Dicke model of 20 + 4 qubits with a diamagnetic term and a direct dipole coupling

Qubits with Pauli matrices X, Y, Z form groups of N = 20 and 4, and Σₛ sums over group s. They couple to an untruncated mode through q = a + a† and yₛ = ΣₛXᵢ/√Nₛ. In units of a's quantum,
H = a†a + 0.5Σ₁Zᵢ + 2Σ₂Zᵢ + 0.1q² + 0.5qy₁ + 0.3qy₂ + 0.25y₁y₂.
Enclose the ground energy E over all spin sectors, and ⟨q²⟩.

Bounds and percentage ranges are rounded outwards (lower ends down, upper ends up), and product states' energies are rounded up. Gaps and percentage errors come from the printed numbers.

With |A|² = A†A, a†a = |a − a†|²/4 + q²/4 − 1/2, so the commuting coordinates x = (q, y₁, y₂) have the potential xᵀKx/4, with K = [1.4, 1, 0.6; 1, 0, 0.5; 0.6, 0.5, 0]. The qubits' splittings are Δ = 1, 4. If each group were an oscillator (Holstein–Primakoff), the squared frequencies would be the eigenvalues of diag(1, 1, 4)(K + diag(0, 1, 4)), so z³ − 18.4z² + 36.36z − 5.96 = 0 and z ≈ 0.180, 2.04, 16.2. The unrounded roots estimate E as (Σ√z − 6)/2 − 18 ≈ −18.0618. A product state with ⟨X⟩ = 0, 0, and each mode in its best Gaussian state, gives E ≤ −17.9083. Ritz's method on 2480 permutation-symmetric states about it gives E ≤ −18.0574, a gain of C ≈ 0.149.

From below, subtract |A|²/4 for one operator A on each mode and each qubit, as if the ground state were a Gaussian in x.
For a: A = (a − a†) + 1.05q + 0.506y₁ + 0.11y₂. Its commutator leaves (1.05 − 1)/2 = 0.025.
For a qubit of group 1: A = −icY + 1.014(X − y₁/√20) + (0.497q + 0.858y₁ + 0.09y₂)/√20. Its own X has the weight 1.014 + (0.858 − 1.014)/20 = 1.0062, so c = 1/1.0062 ≈ 0.99384 makes the commutator supply 0.5Z. In the sum over the group, Σ(X − y/√N)² = N − y² and its cross terms cancel, so the group costs 20(c² + 1.014²)/4 ≤ 10.0796.
For a qubit of group 2: A = −icY + 2.004(X − y₂/√4) + (0.219q + 0.183y₁ + 1.998y₂)/√4. Its own X has the weight 2.004 + (1.998 − 2.004)/4 = 2.0025, so c = 4/2.0025 ≈ 1.9975, and the cost is 4(c² + 2.004²)/4 ≤ 8.0061.
Let W's rows be the linear forms in x that end each A. What is left of K is
K + diag(0, 1.014², 2.004²) − WᵀW = [0.00253, 0.002197, 0.002208; 0.002197, 0.002507, 0.001486; 0.002208, 0.001486, 0.003812].
That is positive semidefinite, with the nonzero pivots 0.0025, 6.0e-4, 0.0016, so E ≥ 0.025 − 10.0796 − 8.0061 = −18.0607.

With more digits, and with parts of W left out:
restriction | lower bound | gap/C | time
no x in the mode's A (adiabatic) | −18.513 | 3.1 | 10 ms
W diagonal | −18.634 | 3.9 | 10 ms
no q in the qubits' A | −18.200 | 0.96 | 10 ms
no y in the mode's A | −18.190 | 0.89 | 20 ms
no restriction | −18.0588 | 0.0094 | 20 ms
The oscillator estimate is too low by 2.0% to 3.0% of C.

Re-optimized squares give H + 0.05q² ≥ −17.9981 and H − 0.01q² ≥ −18.0723. Subtracting E ≤ −18.0574 and dividing shows 1.186 ≤ ⟨q²⟩ ≤ 1.49 in the ground state, where a's vacuum has 1.

With one thing changed, and C taken afresh in each row:
change | product state's ⟨X⟩ | its energy | oscillator estimate | E | gap/C
mode–qubit couplings × 0.25 | 0, 0 | −17.908392 | −17.927590 | [−17.927552, −17.927534] | 9.4e-4
× 0.5 | 0, 0 | −17.908392 | −17.948163 | [−17.948036, −17.947996] | 0.0010
× 0.75 | 0, 0 | −17.90839 | −17.98755 | [−17.98701, −17.98682] | 0.0024
× 1.5 | 0.8, 0.235 | −19.249 | unstable | [−19.511, −19.355] | 1.5
× 2 | 0.95, 0.628 | −25.794 | unstable | [−25.980, −25.845] | 2.6
each N × 4 | 0, 0 | −71.90839 | −72.06185 | [−72.06104, −72.06062] | 0.0028
each N × 20 | 0, 0 | −359.908392 | −360.061849 | [−360.061690, −360.061595] | 6.2e-4